The Hartree–Fock weight in 1-methylpyrrole, from energy moments

1-Methylpyrrole, C₅H₇N, has the SMILES Cn1cccc1, whose order numbers its heavy atoms. Its heavy atoms are held planar, with these (x, y, z) in Å and their images under x → −x: C1 (0, 0.01, 1.88), N2 (0, 0, 0.43), C3 (0, 1.12, −0.37), C4 (0, 0.71, −1.69), C5 (0, −0.71, −1.69), C6 (0, −1.12, −0.37), H on C1 (−0.89, 0.51, 2.27), H on C1 (0, −1.03, 2.24). The other hydrogens lie on the outer bisectors, with C–H = 1.09 Å. π means odd in x. Ĥ is the Coulomb Hamiltonian of 8 π electrons (36 more are frozen) in 7 orbitals: π₁² π₂² π₃² π₄² of Hartree–Fock (RHF) in cc-pVDZ, and the 3 virtual π combinations closest to the STO-3G space. Its rounded integrals define a finite-basis problem, not the continuum one. Energies are in mEh, with totals counted from E(RHF) = −247.857 Eh. The Fock levels are π₁ −630 (36% on C1), π₂ −517, π₃ −328 (33% on N2), π₄ −288, π₅ 292 (31% each on C3 and C6), π₆ 378 and π₇ 635 (49% on H). Percentages are uncertified weights of orbitals on atoms (all H together) and, below, of vectors in excitations i → a of the RHF determinant (only the largest are listed).

ψ is the lowest of 490 ¹A′ states (in Cs), with energy E₀. Bound w = |⟨Φ|ψ⟩|², for the RHF determinant Φ, from its Lanczos coefficients a_k (diagonal) and b_k, which encode its energy moments, and a sharp floor under the second level. Bounds are rounded outwards. Widths are taken from the printed bounds; other table entries, intermediate steps and diagnostics use unrounded values.

As exceptions, (V/D)², the share of the variance and the share of the slack come from the printed numbers.

The second ¹A′ level (48% π₃ → π₅), rounded down, is β = 262. A verified Cholesky factorization of Ĥ − β plus a rank-one term proves that only ψ lies below it (this step needs the whole matrix, and is not timed below). So w is Φ's whole weight below 262. These are the heaviest excitations in ψ, each with the norm V and mean energy D of its part of ĤΦ, and the first-order weight (V/D)² (all uncertified):
excitation | coupling V | energy D | (V/D)² | weight in ψ
π₄² → π₅² | 81 | 663 | 0.015 | 0.015
π₃ π₄ → π₅ π₆ | 83 | 834 | 0.0099 | 0.012
π₂ π₄ → π₅ π₆ | 64 | 1071 | 0.0036 | 0.0070
π₃² → π₆² | 65 | 930 | 0.0049 | 0.0051
π₄² → π₆² | 68 | 890 | 0.0058 | 0.0039

Their V² make up 49% of the variance, b₁² = 232.55². With a₁ = 0, Cantelli's inequality gives w ≥ 262²/(262² + 232.55²) ≈ 0.559. Next, a₂ = 1094.01, so the Ritz values are 547.005 ∓ √(547.005² + 232.55²) = −47.38 and 1141.39. As E₀ is below the first, averaging (Ĥ − 1141.39)² in Φ gives w ≤ (232.55² + 1141.39²)/1188.77² ≈ 0.961 (Gauss). For the other side, the pivots of the Lanczos matrix minus β start from d₁ = −262, with d₂ = 1094.01 − 262 + 232.55²/262 = 1038.4. Closing the chain with a* = β + b₂²/d₂ = 262 + 486.19²/1038.4 = 489.6 makes β an eigenvalue, with the levels −72.5, 262 and 1394.1 (Gauss–Radau) and the lowest eigenvector (1, −0.3117, 0.2696). No spectrum with these moments has less weight below β (Chebyshev–Markov–Stieltjes), so w ≥ 1/(1 + 0.3117² + 0.2696²) ≈ 0.854.

Repeating this for 8 steps (1 ms to find a_k and b_k), the lowest levels also enclose E₀ (Lehmann, Ritz). The last column uses the uncertified w = 0.93993:
k | a_k | b_k | d_k | a* | E₀ ≥ | E₀ ≤ | w ≥ | w ≤ | width/(1 − w)
1 | 0 | 233 | −262 | 56 | −206.5 | 0 | 0.559 | 1 | 7.3
2 | 1094 | 486 | 1038 | 490 | −72.5 | −47.3 | 0.854 | 0.961 | 1.8
3 | 1611 | 668 | 1122 | 659 | −58.4 | −53.7 | 0.918 | 0.946 | 0.47
4 | 2113 | 814 | 1454 | 718 | −55.67 | −54.79 | 0.9353 | 0.9414 | 0.10
5 | 2255 | 1112 | 1537 | 1066 | −55.22 | −54.97 | 0.9385 | 0.9405 | 0.033
6 | 2367 | 817 | 1301 | 775 | −55.099 | −55.044 | 0.93956 | 0.94009 | 0.0088
7 | 2361 | 1019 | 1586 | 916 | −55.070 | −55.056 | 0.93984 | 0.94000 | 0.0027
8 | 1852 | 849 | 936 | 1032 | −55.0651 | −55.0611 | 0.939903 | 0.939953 | 0.00083

At k = 3, 78% of the slack is in the lower bound, whose spectrum puts 0.041 at 262. The true second level has 2.6×10⁻⁵, and the heaviest excited levels have 0.016 at 603 (40% π₄² → π₅²), 0.0068 at 677 (31% π₃ π₄ → π₅ π₆) and 0.0057 at 899 (19% π₁ → π₇), uncertified. Lowering β to 103 or 8 would leave w ≥ 0.864 or 0.623. Knowing E₀ = −55.06 would give Eckart's w ≥ 262/317.06 ≈ 0.826, and Gordon's w ≤ 1/(1 + (55.06/232.55)²) ≈ 0.947, and then [0.925, 0.942] at k = 2, [0.9374, 0.9402] at k = 3 and [0.93945, 0.94001] at k = 4.

Varying C1–N2 (moving its two sides rigidly), with new orbitals each time:
C1–N2 | b₁ | a₂ | b₂ | β | w ≥ (Cantelli) | w at k = 2 | w later | heaviest excitation
1.30 Å | 233 | 1106 | 504 | 258 | 0.550 | [0.848, 0.961] | [0.9378, 0.9401] at k = 5 | 1.5% π₄² → π₅²
1.45 Å | 233 | 1094 | 486 | 262 | 0.559 | [0.854, 0.961] | [0.9385, 0.9405] at k = 5 | 1.5% π₄² → π₅²
1.60 Å | 232 | 1086 | 475 | 264 | 0.563 | [0.858, 0.960] | [0.9390, 0.9409] at k = 5 | 1.4% π₄² → π₅²
1.70 Å | 232 | 1083 | 471 | 265 | 0.566 | [0.859, 0.960] | [0.9393, 0.9411] at k = 5 | 1.4% π₄² → π₅²